Two-sided bounds on the π ionization energies of malonaldehyde enol

Malonaldehyde enol, C₃H₄O₂, has the SMILES O/C=C\C=O, whose order numbers its heavy atoms. It is held planar, with these (y, z) in Å: O1 (1.24, 1.24), C2 (−0.08, 1.16), C3 (−0.78, −0.01), C4 (−0.06, −1.26), O5 (1.18, −1.35), H on O1 (1.58, 0.29). The other hydrogens lie on the outer bisectors, with C–H = 1.09 Å. Ĥ is the Coulomb Hamiltonian of 6 π electrons (32 more are frozen) in 5 orbitals: π₁² π₂² π₃² of Hartree–Fock (RHF) in cc-pVDZ, and the 2 virtual π combinations closest to the STO-3G space. Its rounded integrals define a finite-basis problem, not the continuum one. Energies are in eV, with totals counted from E(RHF) = −265.654 Eh. The Fock levels are π₁ −16.29 (59% on O1), π₂ −14.48 (52% on O5), π₃ −9.83 (53% on C3), π₄ 4.58 (37% on C2) and π₅ 9.54 (34% on C3). Percentages are uncertified weights of orbitals on atoms and, below, of vectors in excitations i → a of the RHF determinant (only the largest are listed).

ψ is the lowest of 50 ¹A′ states (in Cs). Bound the vertical ionization energies I₁ ≤ I₂ ≤ …, counted within each symmetry, to ²A″ states of C₃H₄O₂⁺ in the same orbitals, with trial spaces of up to n + 1 holes and n particles (1h, 2h1p, …) and sharp floors under higher levels. Bounds are rounded outwards. Widths are taken from the printed bounds; other table entries, intermediate steps and diagnostics use unrounded values.

As exceptions, the intervals for I + ε and comparisons between bounds come from the printed numbers. In the tables, the Ritz value θ₁ is an upper bound, and so is rounded up.

A converged Temple bound fixes ψ's energy at −1.1322. Counted from there, Ritz values θ_j are upper bounds on I_j. Let W be the Gram matrix of their residuals, with W₁₁ = σ₁². Let β_m be level m + 1, rounded down after an untimed diagonalization and proved by a Cholesky factorization, so that I_(m+1) ≥ β_m. If θ_m < β_m, the eigenvalues of the m×m matrix θ_j δ_jk − W_jk/√((β_m − θ_j)(β_m − θ_k)) are lower bounds on I₁ to I_m (Lehmann; Temple for m = 1).

²A″ has 75 states, beginning with 91% π₃ hole, 71% π₂ hole, 72% π₁ hole and 61% π₃² → π₄, and β₁ = 13.14, β₂ = 14.60 and β₃ = 16.99. The bare π₃ hole has θ = 9.829 + 1.132, and 39% of its variance is from 2h1p terms; its largest part is 17% π₂² π₃ → π₄². At 3h2p, θ₁ = 9.457, θ₂ = 13.213, W₁₁ = 1.509, W₂₂ = 2.651 and |W₁₂| = 0.01301. Temple gives I₁ ≥ 9.457 − 1.509/(13.14 − 9.457) ≈ 9.04. For m = 2 the diagonal is 9.457 − 1.509/5.143 = 9.16 and 13.213 − 2.651/1.387 = 11.30, and the coupling 0.01301/√(5.143×1.387) = 0.00487, so I₁ ≥ 9.16 and I₂ ≥ 11.30.
space | size | ms | θ₁ | σ₁ | I₁ ≥ (m = 1) | I₁ ≥ (m = 2) | I₁ ≥ (m = 3) | I₂ without β₁ | I₃ without β₂
1h | 3 | 0.3 | 10.97 | 5.38 | −2.32 | – | – | ≤ 15.62 | ≤ 17.43
2h1p | 21 | 0.3 | 10.29 | 4.72 | 2.47 | −5.39 | −5.99 | [6.75, 13.79] | [9.40, 15.81]
3h2p | 54 | 0.3 | 9.46 | 1.23 | 9.04 | 9.16 | 9.24 | [12.28, 13.22] | [12.83, 14.75]
4h3p | 72 | 0.4 | 9.429 | 0.700 | 9.297 | 9.332 | 9.363 | [13.064, 13.149] | [14.21, 14.63]
At 4h3p, m = 3 is 2.0 times as tight as Temple. At 2h1p, m = 3 is 2.1 times looser than Temple.

The best bounds, including those from β, compare with Koopmans' theorem (ε is the Fock level, as rounded) as follows, for the distinct tabulated levels enclosed to within 2 eV:
state | largest part | I | width/I | Koopmans' −ε | I + ε
1 ²A″ | 91% π₃ hole | [9.363, 9.429] | 0.70% | 9.83 | [−0.467, −0.401]
2 ²A″ | 71% π₂ hole | [13.14, 13.149] | 0.068% | 14.48 | [−1.340, −1.331]
3 ²A″ | 72% π₁ hole | [14.60, 14.63] | 0.21% | 16.29 | [−1.69, −1.66]